Local energies of the spin-½ XYZ bond-alternating chain

Each cell n ∈ ℤ has spins aₙ and bₙ of length ½ (ħ = 1), and

H = Σₙ [aˣₙbˣₙ + 0.25 aʸₙbʸₙ + 0.4 aᶻₙbᶻₙ − 0.5 bˣₙaˣₙ₊₁ − 0.125 bʸₙaʸₙ₊₁ − 0.2 bᶻₙaᶻₙ₊₁].

Bound the ground-state energy per cell, e, by Barta's inequality with Jastrow functions.

Bounds are rounded outwards (lower ones down, upper ones and ⟨H⟩ up). Gaps come from the printed bounds.

Turning a₁, b₂, a₃, b₄, … by π about z leaves no positive off-diagonal element. The ground state is then nonnegative, so for any ψ > 0, e is an average of the local energy Hψ/ψ per cell over configurations, and at least its minimum. A pattern lists the sites in the order a₁, b₁, a₂, … and repeats.

For ψ = 1 the local energy is −0.23125 on ↑↑, −0.51875 on ↑↓, −0.375 on ↑↑↑↓, −0.19375 on ↑↑↓↓, −0.55625 on ↑↓↓↑ and −0.54375 on ↑↓↑↓↓↑, and a search of all patterns finds nothing lower than −0.55625.

For ψ = Πₙ u^(2 aᶻₙbᶻₙ) v^(2 bᶻₙaᶻₙ₊₁), lowering aᶻₙ and lowering bᶻₙ multiplies ψ by v^(−2bᶻₙ₋₁ − 2aᶻₙ₊₁); lowering aᶻₙ and raising bᶻₙ, by v^(−2bᶻₙ₋₁ + 2aᶻₙ₊₁); lowering bᶻₙ and lowering aᶻₙ₊₁, by u^(−2aᶻₙ − 2bᶻₙ₊₁); lowering bᶻₙ and raising aᶻₙ₊₁, by u^(−2aᶻₙ + 2bᶻₙ₊₁) (with the values before the move).

pattern | local energy | at u = 5/8, v = 16/15
↑↑ | 0.05 − 0.09375u⁻² − 0.1875v⁻² | −0.3548
↑↓ | −0.05 − 0.3125v² − 0.15625u² | −0.4666
↑↑↑↓ | −0.375 | −0.3750
↑↑↓↓ | 0.15 − 0.15625u⁻² − 0.1875v² | −0.4633
↑↓↓↑ | −0.15 − 0.3125v⁻² − 0.09375u² | −0.4613
↑↓↑↓↓↑ | −0.325 − (5/48)v⁻² − (11/96)u² | −0.4613

Each piece of the local energy depends on at most four consecutive spins, so a configuration is a path through overlapping words, and the lowest is a cycle. The table shows a few, including the lowest from a search of them all, the pattern ↑↓, so e ≥ −0.4666.

A matrix-product state of bond dimension 32 gives e ≤ −0.4391. Each row below optimizes one factor for every product of z components of its type and of even degree. Distances count places in the order above. The factors printed above were simplified, so a row of the same type can do better. A gap is the distance to −0.4391 as a fraction of |e| ≈ 0.4391.

products | factors | e ≥ | gap | some lowest patterns | ⟨H⟩ in ψ | time
pairs, distance ≤ 1 | 2 | −0.464 | 5.7% | ↑↓, ↓↑, ↑↑↓↓ | −0.422 | 0.01 s
pairs, distance ≤ 2 | 4 | −0.458 | 4.3% | ↑↓, ↓↑, ↑↑↓↓ | −0.425 | 0.02 s
pairs, distance ≤ 3 | 6 | −0.457 | 4.1% | ↑↑, ↑↓, ↓↑ | −0.425 | 0.01 s
pairs, distance ≤ 4 | 8 | −0.457 | 4.1% | ↑↑, ↑↓, ↓↑ | −0.425 | 0.02 s
pairs, distance ≤ 5 | 10 | −0.457 | 4.1% | ↑↑, ↑↓, ↓↑ | −0.425 | 0.07 s
pairs, distance ≤ 6 | 12 | −0.457 | 4.1% | ↑↑, ↑↓, ↓↑ | not computed | 0.3 s
degree ≤ 4, distance ≤ 3 | 8 | −0.4456 | 1.5% | ↑↓↓↑, ↑↑↑↓↓↓, ↑↑↓↓↑↓ | −0.4316 | 0.02 s
degree ≤ 4, distance ≤ 4 | 16 | −0.4455 | 1.5% | ↑↓, ↓↑, ↑↓↓↑ | −0.4316 | 0.1 s

So local energies and that state give −0.4455 ≤ e ≤ −0.4391. The lower bound comes from the optimized factors of the row “degree ≤ 4, distance ≤ 4”, by a separate certificate that is not printed. For comparison, locally translation-invariant density matrices on eight spins give e ≥ −0.4421 (0.5 s), a gap of 0.0030, which is 2.1 times narrower than the 0.0064 of local energies. Altogether, with those density matrices, −0.4421 ≤ e ≤ −0.4391.